Four electrons on a ring with a barrier

Four electrons (ħ = m = 1) move in the continuum on a ring of circumference 16, with −8 ≤ x ≤ 8, in the potential v(x) = 0.5χ[−0.5, 0.5], where χ is 1 on its interval and 0 elsewhere. They have the softened Coulomb repulsion w(r) = 0.5/√(r² + 1) along the chord r = (16/π)|sin(πΔx/16)|. E is the lowest singlet without flux. What does a flux Φ of half a quantum do?

Bounds, including those on w and one-electron levels, are rounded outwards (lower ones down, upper ones up). Gaps come from the printed numbers.

The lowest one-electron levels are:
Φ | orbital | free wavenumber | energy to first order in v | certified at least
0 | 1 | 0 | 0 + 0.031 | 0.013
0 | 2, 3 | ±(1/8)π | 0.077 + 0.031 ± 0.030 | 0.077, 0.125
0 | 4, 5 | ±(1/4)π | 0.308 + 0.031 ± 0.028 | 0.311, 0.367
½ | 1, 2 | ±(1/16)π | 0.019 + 0.031 ± 0.031 | 0.019, 0.054
½ | 3, 4 | ±(3/16)π | 0.173 + 0.031 ± 0.029 | 0.175, 0.229
Dropping w gives E ≥ 2 × 0.013 + 2 × 0.077 = 0.180, and w ≥ w(16/π) ≥ 0.096 for each of six pairs raises that to 0.756.

A preliminary trial state gives E ≤ 1.15. Bazley's inequality w ≥ P[P(w + c)⁻¹P]⁻¹P − c holds for any projection P and shift c > 0. If P keeps the orbital products with energy under the cutoff 1.15 + 6c, all others stay at or above 1.15, and a finite matrix gives the bound. Projected singly, the pairs in the orbitals (1,1,2,2), even or odd under exchange, would trade means for harmonic means:
pair | number | ⟨w⟩ | 1/⟨1/(w + 0.05)⟩ − 0.05
(1,1) even | 1 | 0.205 | 0.164
(1,2) odd | 3 | 0.189 − 0.070 ≈ 0.119 | 0.114
(1,2) even | 1 | 0.189 + 0.070 ≈ 0.259 | 0.212
(2,2) even | 1 | 0.205 | 0.157
First order is about 0.180 + 0.205 + 3 × 0.119 + 0.259 + 0.205 ≈ 1.206. The cutoff 1.45 keeps 117 singlets and gives 1.139. The best trial state's main configurations in the first eight orbitals have these uncertified weights.
orbitals | energy | in that matrix's lowest state | in the best trial state
(1,1,2,2) | 2 × 0.013 + 2 × 0.077 = 0.180 | 0.8314 | 0.8201
(1,1,3,3) | 2 × 0.013 + 2 × 0.125 = 0.276 | 0.0379 | 0.0414
(1,2,2,3) | 0.013 + 2 × 0.077 + 0.125 = 0.292 | 0.0395 | 0.0389
(1,2,3,4) | 0.013 + 0.077 + 0.125 + 0.311 = 0.526 | 0.0325 | 0.0345
(2,2,3,3) | 2 × 0.077 + 2 × 0.125 = 0.404 | 0.0221 | 0.0223
(1,1,2,4) | 2 × 0.013 + 0.077 + 0.311 = 0.414 | 0.0110 | 0.0113
(1,2,2,5) | 0.013 + 2 × 0.077 + 0.367 = 0.534 | 0.0038 | 0.0043
all others | – | 0.0218 | 0.0272

Rayleigh–Ritz gives upper bounds, and gaps are relative to w's effect, 0.965.
c | cutoff | states | lower | upper | gap | time
0.05 | 1.45 | 117 | 1.1392 | 1.1470 | 0.81% | 0.14 s
0.2 | 2.35 | 338 | 1.1437 | 1.1456 | 0.20% | 0.30 s
0.5 | 4.15 | 1111 | 1.14501 | 1.14527 | 0.027% | 1.7 s
At the fixed cutoff 2.35, c = 0.01 gives 1.1425, c = 0.1 gives 1.1433, c = 0.2 gives 1.1437 and c = 0.22 gives only the omitted states' 2.35 − 6 × 0.22 = 1.03. Altogether 1.14501 ≤ E ≤ 1.14527.

The same method encloses the other states.
state | bound without w | main orbitals and weight | lower | upper | minus E
lowest triplet at Φ = 0 | 0.228 | (1,1,2,3), 91% | 1.15317 | 1.15345 | [0.00790, 0.00844]
lowest quintet at Φ = 0 | 0.526 | (1,2,3,4), 99% | 1.347122 | 1.347152 | [0.201852, 0.202142]
lowest singlet at Φ = ½ | 0.146 | (1,1,2,2), 88% | 1.10086 | 1.10110 | [−0.04441, −0.04391]
lowest triplet at Φ = ½ | 0.267 | (1,1,2,3), 88% | 1.19411 | 1.19436 | [0.04884, 0.04935]
lowest quintet at Φ = ½ | 0.477 | (1,2,3,4), 99% | 1.299683 | 1.299716 | [0.154413, 0.154706]
The flux lowers the ground state by between 0.04391 and 0.04441. The ground state is a singlet at both fluxes.

Other repulsions give:
w | ground state at Φ = 0 | at Φ = ½ | shift
0.05/√(r² + 1) | singlet [0.28402, 0.28406] | singlet [0.24746, 0.24749] | [−0.03660, −0.03653]
0.125/√(r² + 1) | singlet [0.43363, 0.43392] | singlet [0.39491, 0.39517] | [−0.03901, −0.03846]
0.25/√(r² + 1) | singlet [0.67661, 0.67735] | singlet [0.63524, 0.63591] | [−0.04211, −0.04070]
0.75/√(r² + 1) | triplet [1.5915, 1.5928] | singlet [1.5489, 1.5501] | [−0.0439, −0.0414]